Handy–Bessis bounds for the potential 0.5/r⁶ − 2r + r² (five dimensions, ℓ = 1)

A particle in five dimensions has H = ½p² + V(r), with V = 0.5/r⁶ − 2r + r² and ħ = m = 1. Its angular momentum is ℓ = 1. Bound the lowest level of this sector, E₀.

Bounds, including derived ones, are rounded outwards (lower ones down, upper ones up). Widths and widening factors come from the printed numbers.

The reduced radial function u obeys −0.5u″ + Uu = Eu, with U = 0.5r⁻⁶ + 3r⁻² − 2r + r², and vanishes at the origin faster than any power. The lowest state has no node, so μₜ = ∫rᵗu dr are the moments of a positive measure. For a test function h, (H − E)h = R with
  R = −0.5h″ + (r² − 2r + 3r⁻² + 0.5r⁻⁶ − E)h.
At E = E₀, ∫Ru dr = 0. Taking h = rᵗ for any integer t gives
  μₜ₊₂ − 2μₜ₊₁ − Eμₜ − 0.5(t + 2)(t − 3)μₜ₋₂ + 0.5μₜ₋₆ = 0
With μ₀ = 1, in terms of E, μ₁, μ₋₁, μ₂, μ₋₂, μ₃ and μ₋₃,
  μ₋₆ = 2E + 4μ₁ − 2μ₂ − 6μ₋₂
  μ₋₇ = 4 − 2μ₁ + 2Eμ₋₁ − 4μ₋₃
  μ₋₅ = 2Eμ₁ − 6μ₋₁ + 4μ₂ − 2μ₃
  μ₋₈ = −2 + 4μ₋₁ + 2Eμ₋₂

Their Hankel matrix must be positive, also when weighted by r. Where that fails, some h has R > 0, which the integral above forbids at E₀. At E = 1,
  h = r³ − 10r² + 30r − 24 + 7r⁻¹
  h″ = 6r − 20 + 14r⁻³
  R = r⁵ − 12r⁴ + 49r³ − 74r² + 25r − 10 + 83r⁻¹ − 72r⁻² + 14.5r⁻³ − 5r⁻⁴ + 15r⁻⁵ − 12r⁻⁶ + 3.5r⁻⁷
R is positive for r > 0, with minimum 0.25 at r ≈ 1.73. As h > 0 too, the local energy E + R/h exceeds E, and E₀ > 1 (Barta).
At E = 3,
  h = r⁴ − 15r³ + 82r² − 195r + 197 − 88r⁻¹ + 15r⁻²
  h″ = 12r² − 90r + 164 − 176r⁻³ + 90r⁻⁴
  R = r⁶ − 17r⁵ + 109r⁴ − 314r³ + 338r² + 103r − 236 − 351r⁻¹ + 546.5r⁻² − 183.5r⁻³ + 41r⁻⁴ − 97.5r⁻⁵ + 98.5r⁻⁶ − 44r⁻⁷ + 7.5r⁻⁸
R is positive for r > 0, with minimum 0.92 at r ≈ 1.07. Here h changes sign at r ≈ 0.769 and 3.20. Kept only where h < 0, so that hR < 0, the test function is a trial state of energy below E, so E₀ < 3.
At E = 2,
  h = r⁵ − 12r⁴ + 54r³ − 111.2r² + 107r − 56.32 + 20.6r⁻¹ − 6r⁻² + r⁻³
  h″ = 20r³ − 144r² + 324r − 222.4 + 41.2r⁻³ − 36r⁻⁴ + 12r⁻⁵
  R = r⁷ − 14r⁶ + 76r⁵ − 195.2r⁴ + 214.4r³ − 11.92r² − 80.76r − 156.96 + 293.3r⁻¹ − 164.96r⁻² + 66.2r⁻³ − 55.6r⁻⁴ + 50.5r⁻⁵ − 28.16r⁻⁶ + 10.3r⁻⁷ − 3r⁻⁸ + 0.5r⁻⁹
R is positive for r > 0, with minimum 0.024 at r ≈ 1.25. Here h changes sign at r ≈ 0.700 and 3.20, so E₀ < 2.
The table has the best bounds found as more moments are used, each with an exactly checked h. Diagonalization guides the search for E. The interval's width is relative to the first excitation energy in this sector, E₁ − E₀ ≈ 2.31.

moments | matrix size | E₀ | width | seconds
r⁻⁵ to r³ | 5 | ≥ 0.5 | — | 0.02
r⁻⁶ to r⁴ | 6 | ≥ 0.5 | — | 0.03
r⁻⁷ to r⁵ | 7 | ≥ 1.27 | — | 0.03
r⁻⁸ to r⁶ | 8 | [1.33, 2.7] | 0.59 | 0.04
r⁻⁹ to r⁷ | 9 | [1.46, 1.91] | 0.19 | 0.05
r⁻¹¹ to r⁹ | 11 | [1.673, 1.741] | 0.029 | 0.08
r⁻¹³ to r¹¹ | 13 | [1.7107, 1.724] | 0.0058 | 0.1
r⁻¹⁵ to r¹³ | 15 | [1.7123, 1.7141] | 7.8×10⁻⁴ | 0.2
r⁻¹⁷ to r¹⁵ | 17 | [1.71306, 1.713258] | 8.6×10⁻⁵ | 0.3
r⁻²¹ to r¹⁹ | 21 | [1.7132116, 1.7132150] | 1.5×10⁻⁶ | 0.6

With moments from r⁻¹¹ to r⁹: leaving out the matrix weighted by r widens the interval to [1.673, 1.91], by a factor of 3.5.

E₀ is concave in the coefficient of r in V, with slope ⟨r⟩. The same method gives E₀ ≥ 1.5245841 at −2.1 and E₀ ≥ 1.9000501 at −1.9. The chords to E₀ ≤ 1.7132150 at −2 put ⟨r⟩ in [1.868, 1.887], and diagonalization gives 1.877.

Let E* be the lowest level for ℓ = 2. With test functions h,
  R = −0.5h″ + (r² − 2r + 6r⁻² + 0.5r⁻⁶ − E)h
  μₜ₊₂ − 2μₜ₊₁ − Eμₜ − 0.5(t + 3)(t − 4)μₜ₋₂ + 0.5μₜ₋₆ = 0
  μ₋₆ = 2E + 4μ₁ − 2μ₂ − 12μ₋₂
  μ₋₇ = 4 − 2μ₁ + 2Eμ₋₁ − 10μ₋₃
  μ₋₅ = 2Eμ₁ − 12μ₋₁ + 4μ₂ − 2μ₃
At E = 2,
  h = r³ − 10r² + 31r − 29.6 + 10r⁻¹
  h″ = 6r − 20 + 20r⁻³
  R = r⁵ − 12r⁴ + 49r³ − 71.6r² + 10.2r − 10.8 + 166r⁻¹ − 177.6r⁻² + 50.5r⁻³ − 5r⁻⁴ + 15.5r⁻⁵ − 14.8r⁻⁶ + 5r⁻⁷
R is positive for r > 0, with minimum 0.061 at r ≈ 1.95. Also h > 0, so E* > 2.
At E = 4.5,
  h = r⁴ − 16r³ + 95r² − 250r + 290 − 150r⁻¹ + 30r⁻²
  h″ = 12r² − 96r + 190 − 300r⁻³ + 180r⁻⁴
  R = r⁶ − 18r⁵ + 122.5r⁴ − 368r³ + 362.5r² + 347r − 500 − 885r⁻¹ + 1605.5r⁻² − 758r⁻³ + 137.5r⁻⁴ − 125r⁻⁵ + 145r⁻⁶ − 75r⁻⁷ + 15r⁻⁸
R is positive for r > 0, with minimum 0.67 at r ≈ 1.20. Here h changes sign at r ≈ 1.00 and 3.26, so E* < 4.5.
Moments from r⁻²¹ to r¹⁹ put E* in [2.6454767, 2.6454846], and E* − E₀ in [0.9322617, 0.9322730].